Quantum Max Cut on a graph with 7 vertices and 13 edges

On 7 qubits, hᵢⱼ = (1 − SWAPᵢⱼ)/2 projects on a singlet. Bound the top eigenvalue λ of Σ hᵢⱼ over the 13 edges 1–2, 1–3, 1–5, 2–3, 2–6, 3–4, 3–6, 3–7, 4–5, 4–6, 5–6, 5–7, 6–7.

Bounds are rounded outwards (lower ones down, upper ones up). Percentages come from the printed bounds, and the share of λ that the matching achieves is rounded down.

Any state's score bounds λ from below. A maximum cut, {1,4,6,7} | {2,3,5}, misses 2–3, 4–6, 6–7, and scores 10/2 as a product state. Singlets on the matching 2–6, 3–7, 4–5 leave 1/4 on the other edges, and score 3 + 10/4 = 5.5.

From above, a star of d edges has Σh ≤ (d+1)/2, so the positive parts of 2⟨h⟩ − 1 form a fractional matching. Its dual, yᵢ + yⱼ ≥ 1 with y = 1/2 on every vertex, gives λ ≤ (13 + 3.5)/2 = 8.25.

Squares of Hermitian operators are nonnegative, and expand by h² = h and {hᵢⱼ, hᵢₖ} = (hᵢⱼ + hᵢₖ − hⱼₖ)/2. Images are under (4 7).
  (8 − 5h₁₂ − 3h₁₃ − 4h₁₅)² = 64 − 37.5h₁₂ − 25.5h₁₃ − 32h₁₅ − 7.5h₂₃ − 10h₂₅ − 6h₃₅, weight 7
  (5 − 3(h₁₂ + h₂₆) − 2h₂₃)² = 25 − 13.5(h₁₂ + h₂₆) − 10h₂₃ − 3(h₁₃ + h₃₆) − 4.5h₁₆, weight 29
  (6 − 2h₁₃ − (h₂₃ + h₃₆) − 3(h₃₄ + h₃₇))² = 36 − 12h₁₃ − 6.5(h₂₃ + h₃₆) − 16.5(h₃₄ + h₃₇) − (h₁₂ + h₁₆) − 3(h₁₄ + h₁₇) − 1.5(h₂₄ + h₂₇ + h₄₆ + h₆₇) − 0.5h₂₆ − 4.5h₄₇, weight 35
  (9 − 5(h₃₄ + h₄₅ + h₄₆))² = 81 − 40(h₃₄ + h₄₅ + h₄₆) − 12.5(h₃₅ + h₃₆ + h₅₆), weight 4, 2 images
  (9 − 4(h₁₅ + h₄₅ + h₅₇) − 3h₅₆)² = 81 − 34(h₁₅ + h₄₅ + h₅₇) − 27h₅₆ − 8(h₁₄ + h₁₇ + h₄₇) − 6(h₁₆ + h₄₆ + h₆₇), weight 19
  (10 − 4(h₂₆ + h₃₆) − 5(h₄₆ + h₆₇) − 2h₅₆)² = 100 − 32(h₂₆ + h₃₆) − 37.5(h₄₆ + h₆₇) − 18h₅₆ − 8h₂₃ − 10(h₂₄ + h₂₇ + h₃₄ + h₃₇) − 4(h₂₅ + h₃₅) − 5(h₄₅ + h₅₇) − 12.5h₄₇, weight 15
  (3 − 2(h₁₂ + h₁₃ + h₂₃))² = 9 − 6(h₁₂ + h₁₃ + h₂₃), weight 33
The weighted sum is ≥ 0, with constant 7×64 + 29×25 + 35×36 + 2×4×81 + 19×81 + 15×100 + 33×9 = 6417. Dropping non-edges, each coefficient of −h should reach 888:
  1–2: 7×37.5 + 29×13.5 + 35×1 + 33×6 = 887, short by 1
  1–3: 7×25.5 + 29×3 + 35×12 + 33×6 = 883.5, short by 4.5
  1–5: 7×32 + 19×34 = 870, short by 18
  2–3: 7×7.5 + 29×10 + 35×6.5 + 15×8 + 33×6 = 888
  2–6: 29×13.5 + 35×0.5 + 15×32 = 889
  3–4, 3–7: 35×16.5 + 4×40 + 15×10 = 887.5, short by 0.5 each
  3–6: 29×3 + 35×6.5 + 2×4×12.5 + 15×32 = 894.5
  4–5, 5–7: 4×40 + 19×34 + 15×5 = 881, short by 7 each
  4–6, 6–7: 35×1.5 + 4×40 + 19×6 + 15×37.5 = 889
  5–6: 2×4×12.5 + 19×27 + 15×18 = 883, short by 5
Since h ≤ 1, λ ≤ (6417 + 43.5)/888 < 7.2754.

Diagonalization certifies 6.74864 ≤ λ ≤ 6.74865. Measured from the lower end, the stars are 22% off and these squares 7.8%. At level k of a hierarchy, a semidefinite program finds the best sum of squares of degree-k polynomials in Paulis or swaps:
  Pauli level 1 (16 moments): λ ≤ 9.1079, 35% off
  swap level 1 (81 moments): λ ≤ 6.8289, 1.2% off
  Pauli level 2 (81 moments): λ ≤ 6.7726, 0.36% off
  swap level 2 (141 moments, 0.7 s): λ ≤ 6.74865, <0.001% off

Uncertified ⟨h⟩ at swap level 1 (in brackets, the top eigenstate), for one edge of each symmetry class: 0.56 (0.40) on 1–2, 0.55 (0.60) on 1–3, 0.69 (0.73) on 1–5, 0.30 (0.34) on 2–3, 0.78 (0.86) on 2–6, 0.66 (0.65) on 3–4, 0.20 (0.22) on 3–6, 0.57 (0.56) on 4–5, 0.48 (0.40) on 4–6, 0.33 (0.37) on 5–6. The relaxation puts 7.690 on the 21 pairs within {1…7}, where a total spin ≥ 1/2 allows (7 − 1)(7 + 3)/8 = 7.5. That constraint alone gives 6.7752, closing 67% of the gap.

Total spin 7/2 scores 0. For each lower total spin S, the top eigenvalue, and its bound from swap level 1 with ⟨hS²⟩ = S(S+1)⟨h⟩ imposed:
  S = 5/2, irrep [6,1], dimension 7 − 1 = 6: x/2 ≈ 3.321, where x⁴ − 17x³ + 103x² − 263x + 238 = 0; bound 3.321
  S = 3/2, irrep [5,2], dimension 21 − 7 = 14: 5.605; bound 5.613
  S = 1/2, irrep [4,3], dimension 35 − 21 = 14: 6.749; bound 6.766
Only S = 1/2 has a bound reaching λ.

By the printed squares alone, the matching achieves 5.5/7.2754 ≥ 75.5% of λ.